10 repelling beads joined by 9 springs into a star with arms of 1, 4 and 4 springs

Classical beads a to j move in three dimensions. Each of the springs ab, bc, cd, de, ef, eg, gh, hi, ij has the energy r²/2, and each of the 45 pairs of beads adds 1/r², r being their distance. Springs can cross. Enclose the lowest energy E₀.

Bounds are rounded outwards (lower ones down, upper ones up), the best c down, and energies in other dimensions up. Gaps come from the printed bounds.

For any w > 0, 1/r² ≥ m(w) − wr²/2 with m = √(2w), and equality at w = 2/r⁴. Giving each pair a weight w leaves Σ m(w) plus a quadratic form in the positions, with the matrix Ω = L − L(w), where L is the springs' graph Laplacian and L(w) that of the weights. So Ω ⪰ 0 proves E₀ ≥ Σ m(w).

Equal weights. The degrees are 1, 2, 2, 2, 3, 1, 2, 2, 2, 1, and det(λ − L) = λ(λ − 1)²(λ − 2)(λ³ − 6λ² + 9λ − 1)(λ³ − 8λ² + 17λ − 5). Its lowest nonzero root, 0.1206, must cover the eigenvalue 10w of L(w), so w = 0.01206 and E₀ ≥ 6.98.

Paths. There are 9, 9, 8, 7, 6, 3, 2, 1 pairs at graph distances D = 1, 2, 3, 4, 5, 6, 7, 8. Try w = c/D⁴. By Cauchy–Schwarz a pair's r² is at most D times the sum of r² along a shortest path, so it loads each spring there by c/D³, shared equally among such paths. The loads, divided by c, are
de eg: 1 + 3/8 + 4/27 + 5/64 + 5/125 + 3/216 + 2/343 + 1/512 = 1.6629
cd gh: 1 + 2/8 + 4/27 + 4/64 + 4/125 + 3/216 + 2/343 + 1/512 = 1.5143
bc hi: 1 + 2/8 + 2/27 + 3/64 + 3/125 + 2/216 + 2/343 + 1/512 = 1.412
ef: 1 + 2/8 + 2/27 + 2/64 + 2/125 = 1.3713
ab ij: 1 + 1/8 + 1/27 + 1/64 + 2/125 + 1/216 + 1/343 + 1/512 = 1.2032
Loads up to 1 keep Ω ⪰ 0, so c ≈ 0.601. The unrounded c gives m ≈ 1.0967, 0.2742, 0.1219, 0.0685, 0.0439, 0.0305, 0.0224, 0.0171 and E₀ ≥ 14.20. Testing Ω directly allows c = 0.6665, for 14.95.

Free weights. E is convex in the Gram matrix of the beads, so its minimum in 9 dimensions is easy to find, and its unrounded distances give the best w, here rounded down.
pairs | D | r | w | m
ab ij | 1 | 1.242 | 0.841 | 1.29692
bc hi | 1 | 1.299 | 0.701 | 1.18406
cd gh | 1 | 1.328 | 0.643 | 1.13402
de eg | 1 | 1.387 | 0.539 | 1.03827
ef | 1 | 1.301 | 0.697 | 1.18068
ac hj | 2 | 2.541 | 0.0479 | 0.30952
bd gi | 2 | 2.627 | 0.0419 | 0.28948
ce eh | 2 | 2.714 | 0.0368 | 0.27129
df fg | 2 | 2.242 | 0.0792 | 0.39799
dg | 2 | 2.555 | 0.0468 | 0.30594
ad gj | 3 | 3.869 | 0.00892 | 0.13357
be ei | 3 | 4.012 | 0.00771 | 0.12418
cf fh | 3 | 3.408 | 0.0148 | 0.17205
cg dh | 3 | 3.833 | 0.00926 | 0.13609
ae ej | 4 | 5.253 | 0.00262 | 0.07239
bf fi | 4 | 4.629 | 0.00435 | 0.09327
bg di | 4 | 5.111 | 0.00293 | 0.07655
ch | 4 | 5.059 | 0.00305 | 0.07810
af fj | 5 | 5.826 | 0.00173 | 0.05882
ag dj | 5 | 6.342 | 0.00123 | 0.04960
bh ci | 5 | 6.304 | 0.00126 | 0.05020
ah cj | 6 | 7.513 | 0.000627 | 0.03541
bi | 6 | 7.523 | 0.000624 | 0.03533
ai bj | 7 | 8.711 | 0.000347 | 0.02634
aj | 8 | 9.881 | 0.000209 | 0.02045
Ω has the diagonal 0.095, 0.399, 0.542, 0.628, 1.131, 0.103, 0.628, 0.542, 0.399, 0.095, and exact elimination finds only the positive pivots 0.1, 0.134, 0.160, 0.151, 0.186, 0.002, 0.120, 0.09, 0.006. So E₀ ≥ 15.5205. Weights of 14 digits (<0.01 s) give 15.528930, and with the best of 150 descents in 3D,
15.528930 ≤ E₀ ≤ 15.528931.

Relative to the upper bound, the gap is 55% with equal weights, 8.6% with paths, 3.7% with the best c and under 0.0001% with free weights. The relaxed optimum spans 2 dimensions (numerically), with Σx² = 93.2, 7.91 along its principal axes. In a ground state the form ½ Σ Ω_ij x_i·x_j of the 14-digit weights can't exceed their gap, 1×10⁻⁶. Past its lowest 3, the eigenvalues of that Ω exceed 0.059, so the squared distances from a plane sum to at most 4×10⁻⁵. In 1D the best found is 21.388.